Three different atoms in a one-dimensional trap

Atoms A, B and C of masses 4, 4 and 1 move on a continuous line, each in a harmonic trap with ħ = ω = 1. Pairs repel by gδ(x − x′), with g(AB) = 5, g(AC) = 5 and g(BC) = 1. E is the third level of even parity of the internal motion, without the centre of mass's ½.

Bounds are rounded outwards (lower ones down, upper ones up). Gaps come from the printed numbers.

In mass-scaled coordinates this is a plane oscillator, where a pair of reduced mass μ makes a δ line of strength γ = g√μ: 5√2 = 7.0711 for AB, 5√(4/5) = 4.4721 for AC and 1√(4/5) = 0.89443 for BC. Each ordering fills a wedge of angle φ, with cos²φ = 2 × (4/5)/4² = 1/10 (71.57°) for BAC, cos²φ = 2 × (4/5)/4² = 1/10 (71.57°) for ABC and cos²φ = (4/5) × (4/5)/1² = 16/25 (36.87°) for ACB. Free levels are 1, 3, 3, 3, 5, 5, 5, 5, …, and hard cores on all three pairs give 3 + 180°/71.57° in BAC, so 3 ≤ E ≤ 5.516.

In the free states with (2, 0), (1, 1) and (0, 2) quanta along and across AB, √π V = 7.0711 × [[1, 0, 0], [0, 0, 0], [0, 0, 1/2]] + 4.4721 × [[83/200, −0.1485, 27/200], [−0.1485, 27/100, 0.3606], [27/200, 0.3606, 163/200]] + 0.89443 × [[83/200, 0.1485, 27/200], [0.1485, 27/100, −0.3606], [27/200, −0.3606, 163/200]] ≈ [[9.298, −0.531, 0.724], [−0.531, 1.449, 1.290], [0.724, 1.290, 7.909]], with eigenvalues 1.147, 7.902 and 9.607, so first order estimates 3 + 7.902/√π = 7.458, beyond even the hard-core value.

Weinstein weakens each line by letting it act on only n Hermite modes. With G their free resolvent, each negative eigenvalue of 1/γ + G(ε) is a level lifted above ε. Take ε = 3.47 and the mode exp(−x²/2), which leaves 2.97 for the motion across. On one line G = Γ(−1.235)/2Γ(−0.735) = −0.44792. Between lines √π G = Σⱼ C(2j, j) 4⁻ʲ cos²ʲφ/(2j + 1 − ε):
AB and AC: −1/2.47 − (1/20)/0.47 + (3/800)/1.53 + (1/3200)/3.53 + 2.73×10⁻⁵/5.53 + …, so the whole series gives G = −0.28700
AB and BC: −1/2.47 − (1/20)/0.47 + (3/800)/1.53 + (1/3200)/3.53 + 2.73×10⁻⁵/5.53 + …, so G = −0.28700
AC and BC: −1/2.47 − (8/25)/0.47 + (96/625)/1.53 + (256/3125)/3.53 + 0.0459/5.53 + …, so G = −0.53428.
On AB, AC and BC, 1/γ + G = [[0.14142 − 0.44792, −0.28700, −0.28700], [−0.28700, 0.22361 − 0.44792, −0.53428], [−0.28700, −0.53428, 1.11803 − 0.44792]], with eigenvalues −0.785, −0.012 and 0.936. Of four free levels under 3.47, two can stay, so E ≥ 3.47. At 3.52, [[−0.238, −0.277, −0.277], [−0.277, −0.156, −0.491], [−0.277, −0.491, 0.738]] lifts one of four, too few.

Rayleigh–Ritz with polynomials in each wedge's polar coordinates gives upper bounds. Gaps are relative to the shift from 3, about 1.40.
n | trial functions | lower | upper | gap | time
1 | hard cores | 3.47 | 5.52 | 146% | 0.11 s
2 | 19 | 4.26 | 4.60 | 24% | 0.13 s
4 | 61 | 4.3973 | 4.3987 | 0.10% | 0.17 s
8 | 127 | 4.39827 | 4.39851 | 0.017% | 0.25 s
16 | 271 | 4.398441 | 4.398503 | 0.0044% | 0.52 s
32 | 433 | 4.398484 | 4.398503 | 0.0014% | 1.4 s
So 4.398484 ≤ E ≤ 4.398503. Eight modes give 3.821 without AB (whose trial ⟨V⟩ is 0.075), 3.935 without AC (whose trial ⟨V⟩ is 0.173) and 4.118 without BC (whose trial ⟨V⟩ is 0.256).

The same methods enclose the other low levels of this symmetry.
level | free | bounds (lower at n = 8) | all cores hard
lowest | 1 | [2.8254, 2.8268] | 1 + 180°/71.57° ≈ 3.515 in BAC
second | 3 | [3.322681, 3.322757] | 1 + 180°/71.57° ≈ 3.515 in ABC
fourth | 3 | [4.7430, 4.7472] | 3 + 180°/71.57° ≈ 5.515 in ABC
fifth | 5 | [5.29519, 5.29542] | 1 + 180°/36.87° ≈ 5.882 in ACB
sixth | 5 | [5.718091, 5.718092] | 1 + 360°/71.57° ≈ 6.030 in BAC

Scaling all couplings:
g(AB), g(AC), g(BC) | lower at n = 16 | upper
0.5, 0.5, 0.1 | 3.3794530 | 3.3794549
2.5, 2.5, 0.5 | 4.062889 | 4.062915
10, 10, 2 | 4.772063 | 4.772146
50, 50, 10 | 5.39559 | 5.39576